Ten s and d bosons between the U(5), O(6) and SU(3) limits: the lowest L = 8 level

In the interacting boson model of a nucleus, ten bosons occupy one s and five d states. With n_d the number of d bosons, d̃_m = (−1)^m d_(−m) and T_k = [d† × d̃] coupled to rank k,
H = 35 n_d − Q·Q, Q = d†s + s†d̃ − 0.4 (√7/2) T₂,
in units of the quadrupole strength. Bound E, the lowest energy with angular momentum L = 8.

After allowing for any numerical error, bounds are rounded outwards (lower ones down, upper ones up), and gaps come from the printed numbers. In the pair matrices, diagonal elements are rounded down, and the others away from zero.

Q = 0.6 Q′ + 0.4 Q″ mixes generators of O(6) and SU(3), so Q·Q = 0.6 Q′·Q′ + 0.4 Q″·Q″ − 0.42 T₂·T₂. In the labels σ of O(6) and τ of O(5), Q′·Q′ = σ(σ + 4) − τ(τ + 3), while Q″·Q″ = C/2 − 3L(L + 1)/8 with the SU(3) Casimir C = λ² + μ² + λμ + 3λ + 3μ, and T₂·T₂ = [4n_d(n_d + 5) − 4τ(τ + 3) + L(L + 1)]/14. So at L = 8, H = f − 0.6 σ(σ + 4) − 0.2 C, with f = 35.6 n_d + 0.12 n_d² + 0.48 τ(τ + 3) + 12.96, and E is at least the sum of the parts' minima. This L allows τ = 4, 5, 6, 7, 8, … with n_d = τ, τ + 2, …, and f is least at n_d = 4, τ = 4. With σ ≤ 10 and C ≤ 20·23 (at λ = 20, μ = 0), E ≥ 170.72 − 84 − 92 ≥ −5.28. The first two parts both conserve τ, and together are tridiagonal in n_d, since σ(σ + 4) = 10·14 − P†P with P = d̃·d̃ − s². At τ = 4 the diagonal is (104.72, 183.12, 272.08, 371.6) and the off-diagonal −0.6·(√780, √720, √204), with no eigenvalue below 101.22. Next, τ = 5 has none below 138.63, τ = 6 none below 178.37 and τ = 7 none below 220.37, nor do the remaining τ. So E ≥ 101.22 − 92 ≥ 9.22.

H is also a sum over 45 pairs, once one-body terms are shared among 9 partners. On the pair states (s², d²) of spin 0, (sd, d²) of spin 2 and d² of spin 4, the pair Hamiltonian, rounded so that its lowest eigenvalues can only fall, is [−1.1112, −4.4722; −4.4722, 6.9333], [1.1911, 1.4967; 1.4967, 7.6133] and 7.3333, with lowest eigenvalues ≥ −3.1039, 0.8594 and 7.3333. So E ≥ 45·(−3.1039) ≥ −139.68. Fixing ⟨L·L⟩ = 72 gives −22.42. That optimum is no state, since its unrounded moments give ⟨|d†s − s†d̃|²⟩ ≈ −28.

Squares of one-body operators can't be negative, so they can be subtracted from H first, as can any multiple of L·L − 72, which vanishes in this sector. The best choice, rounded, is O₁†·O₁ + 0.92 (L·L − 72), with O₁ = −0.5 d†s + 1.2 s†d̃. The pair matrices become [0.0831, −1.7889; −1.7889, 17.8986], [0.0608, 1.4967; 1.4967, 13.0586] and −0.1014, with lowest eigenvalues ≥ −0.0948, −0.1094 and −0.1014. So E ≥ 45·(−0.1094) ≥ −4.93. Unrounded, the bound is −4.20. Reoptimized, it falls to −22.42 without the squares of rank 2, while any other one kind can be left out to these digits.

The lowest L = 8 states of the three symmetry limits, and diagonalization (86 states), give upper bounds. The relaxations' moments are uncertified.
source | bound on E | ⟨n_d⟩ | ⟨n_d²⟩ | ⟨Q·Q⟩
U(5) vibrator | ≤ 55.93 | 4.00 | 16.00 | 84.08
O(6) γ-soft rotor | ≤ 71.95 | 5.36 | 30.45 | 115.78
SU(3) rotor | ≤ 113.68 | 6.95 | 50.08 | 129.49
diagonalization | ≤ 40.77 | 4.38 | 19.81 | 112.70
with squares (30 ms) | ≥ −4.20 | 2.28 | 18.98 | 83.95
pairs and L·L (20 ms) | ≥ −22.42 | 2.53 | 25.27 | 110.86
So 9.22 ≤ E ≤ 40.77, with the lower bound from the tridiagonal matrices. Relative to the quadrupole energy 112.70, the gaps are 41% for the separate Casimirs, 28% for the tridiagonal bound, 56% for pairs with ⟨L·L⟩ fixed and 40% with squares. Those last two fix only the mean of L·L, and mixing 6/35 of the true L = 20 level into the L = 0 one meets that at the energy (6/35)·330.00 + (29/35)·(−68.90) ≈ −0.52, which no positivity condition could exclude.

Two lower bounds and the upper bound, for even L up to 8:
L | tridiagonal | with squares | E ≤
0 | −127.55 | −70.01 | −68.90
2 | −99.73 | −64.60 | −49.00
4 | −67.52 | −51.84 | −23.85
6 | −31.15 | −31.70 | 6.20
8 | 9.22 | −4.20 | 40.77
E(2) − E(0) lies between 4.30 and 21.01, and the ratio [E(4) − E(0)]/[E(2) − E(0)] between 0.85 and 10.48.